Weighted clusters for a compass-type model on the bilayer triangular lattice, K = (1, 1, 1)

Spins 1/2 with Pauli matrices σ = (X, Y, Z) sit on the infinite bilayer triangular lattice. Its 2D cell has two sites (A1, A2), and A1(1,0) is A1 shifted by (1,0) cells. Each cell's seven bonds form three symmetry classes:
class 1, K₁ = 1: x-bonds A1–A1(1,0), A1–A1(1,−1); y-bonds A2–A2(1,0), A2–A2(1,−1) (in a layer, making separate nets)
class 2, K₂ = 1: x-bond A2–A2(0,1); y-bond A1–A1(0,1) (in a layer, making chains)
class 3, K₃ = 1: z-bond A1–A2 (rungs, making dimers)
H = Σ K σᵞᵢσᵞⱼ counts each bond once. Here γ is the bond's own axis. Bound the ground-state energy per site, e.

Bounds are rounded outwards (lower ones down, upper ones up). Gaps and percentages come from the printed numbers.

Let k₁, k₂, k₃ be the means of ⟨σᵞσᵞ⟩ over each class. Then e = 2k₁ + k₂ + 0.5 k₃. A symmetry that permutes the bonds' axes permutes X, Y and Z with them, by a rotation that includes time reversal if the permutation is odd. A site's half of its bonds splits by axis into anticommuting sums, with norms (2, 1, 0.5) at A1. Their squares add, so e ≥ −√(2² + 1² + 0.5²) ≥ −2.2913.

Any state bounds e from above. These repeat a unit along the given cell vectors, perhaps with commuting or disjoint gates on top, so that interval arithmetic can evaluate them on the infinite lattice.
optimized unit | repeated by | e ≤
four unentangled spins | (2,−1) (0,1) | −2 + 10⁻⁶
four spins with 14 commuting gates exp(−iθSᶻSᶻ), one a bond, in local axes | (2,−1) (0,1) | −2.0923
one 16-site cluster | (2,1) (2,−3) | −2.0626
one 16-site cluster joined by four 4-site gates | (2,0) (2,−4) | −2.0936

For Anderson's cluster bound, spread one cell's total couplings, 4 for k₁, 2 for k₂ and 1 for k₃, over the matching terms in a cluster, to make an operator W. Averaged over its symmetry copies, ⟨W⟩ = 2e in the ground state, so e ≥ λ/2 for its lowest eigenvalue λ. The weights can be tuned, and other terms added with weights that cancel over equivalent places, since neither changes that average. These are five of 38 clusters tried with tuned weights, each the best trade-off of bound and simplicity in its size range, except III, picked as a weaker contrast:
I, a triangle with three of its twelve neighbours: A2, A2(1,0), A2(0,1), A1(1,0), A2(1,1), A2(1,−1)
II, a class-1 bond with six of its ten neighbours: A1, A1(1,0), A1(0,1), A1(1,−1), A1(0,−1), A1(1,1), A2, A2(1,0)
III, a class-3 bond with eight of its twelve neighbours: A1, A2, A1(1,0), A1(−1,0), A2(1,0), A2(−1,0), A1(1,−1), A1(−1,1), A2(1,−1), A2(−1,1)
IV, a triangle with eight of its twelve neighbours: A2, A2(1,0), A2(0,1), A2(−1,1), A1(1,0), A1, A1(0,1), A2(1,1), A2(1,−1), A2(0,−1), A2(0,2)
V, a class-2 bond with its ten neighbours and two further sites: A2, A2(0,1), A2(1,0), A2(−1,1), A1, A1(0,1), A1(1,0), A1(−1,1), A2(0,−1), A2(0,2), A2(−1,0), A2(1,1), A2(1,−1), A2(−1,2)

The table has certified lower bounds on e, with the number of free weights in brackets. The gap is from a row's best bound to the best trial state's energy, relative to that energy's magnitude, 2.0936.
cluster | sites | bonds by class | equal weights | tuned weights | added pair terms | added four-site terms | gap | seconds
I | 6 | 4+3+1 | −2.2378 | −2.2025 (2) | −2.1289 (9) | −2.1246 (15) | 1.5% | 0.3
II | 8 | 6+4+2 | −2.1839 | −2.1289 (4) | −2.1182 (25) | not run | 1.2% | 0.6
III | 10 | 8+4+5 | −2.2798 | −2.2773 (1) | −2.2773 (3) | not run | 8.8% | 0.4
IV | 11 | 10+6+3 | −2.1705 | −2.1125 (8) | −2.1018 (57) | not run | 0.39% | 25
V | 14 | 16+8+4 | −2.1616 | −2.1035 (7) | −2.0980 (55)* | not run | 0.21% | 60
A * marks a search that stopped early. On V, tuned weights close 85% of the gap from −2.1616 and added pair terms 8.1%. The 8 sites of II beat the 10 of III by 0.1591.

Number the sites of IV from 1 to 11. Each row's terms share its weight evenly.
for | terms | equal weight | mean in a ground state of that W | tuned weight
k₁ | 1–2, 2–3 | 0.8 | −0.871 | 3.17
k₁ | 1–4, 3–4 | 0.8 | −0.939 | 0.09
k₁ | 1–9, 3–8 | 0.8 | −0.921 | 0.67
k₁ | 5–6, 5–7 | 0.8 | −0.880 | 0
k₁ | 8–11, 9–10 | 0.8 | −0.951 | 0.07
k₂ | 1–3 | 1/3 | −0.158 | 0.48
k₂ | 1–10, 3–11 | 2/3 | −0.222 | 0.59
k₂ | 2–8, 2–9 | 2/3 | −0.228 | 0.93
k₂ | 6–7 | 1/3 | −0.390 | 0
k₃ | 1–6, 3–7 | 2/3 | −0.201 | 0.56
k₃ | 2–5 | 1/3 | −0.229 | 0.44
Equal weights let k₂ be −0.390 on 6–7 but −0.158 on the equivalent 1–3. Tuning gives these two terms the weights 0 and 0.48, and both means become −0.176 in a mixture of the tuned W's lowest states. With these rounded weights, interval Cholesky factorization proves W ≥ −4.2270, so e ≥ −2.1135. The table's −2.1125 comes from a separate certificate, with the weights tuned to seven decimals.

The best lower bound is the table's entry for V with added pair terms, whose certificate isn't printed. So −2.0980 ≤ e ≤ −2.0936, which is 0.0936 to 0.0980 below the unentangled state's −2. Diagonalizing 16 sites with periods (2,1) (2,−3) gives an uncertified −2.0995, which the lower bound rules out for the infinite lattice.
uncertified mean | optimum of cluster V | best trial state | difference × coefficient in e
k₁ | −0.9461 | −0.9532 | −0.0142
k₂ | −0.1406 | −0.1246 | 0.0160
k₃ | −0.1301 | −0.1253 | 0.0024
The last column adds up to 0.0042, which differs from cluster V's gap of 0.0044 as its optimum's means are only approximate.

Retuning cluster IV, without added terms, at other values of K₂ gives these bounds, beside its uncertified means:
K₂ | e ≥ | k₁ | k₂ | k₃
0.25 | −2.0366 | −0.98 | −0.04 | −0.13
0.5 | −2.0509 | −0.97 | −0.08 | −0.14
0.75 | −2.0755 | −0.96 | −0.12 | −0.14
1.25 | −2.1647 | −0.89 | −0.24 | −0.16
1.5 | −2.2362 | −0.83 | −0.33 | −0.17
2 | −2.4579 | −0.62 | −0.57 | −0.18
Used as a trial state at another K₂, the original ground state has energy e + (k₂)(K₂ − 1), which can't be below that row's bound. Since e ≤ −2.0936, K₂ = 1.25 gives k₂ ≥ (−2.1647 + 2.0936)/0.25 ≥ −0.285 and K₂ = 0.5 gives k₂ ≤ (−2.0509 + 2.0936)/(−0.5) ≤ −0.085.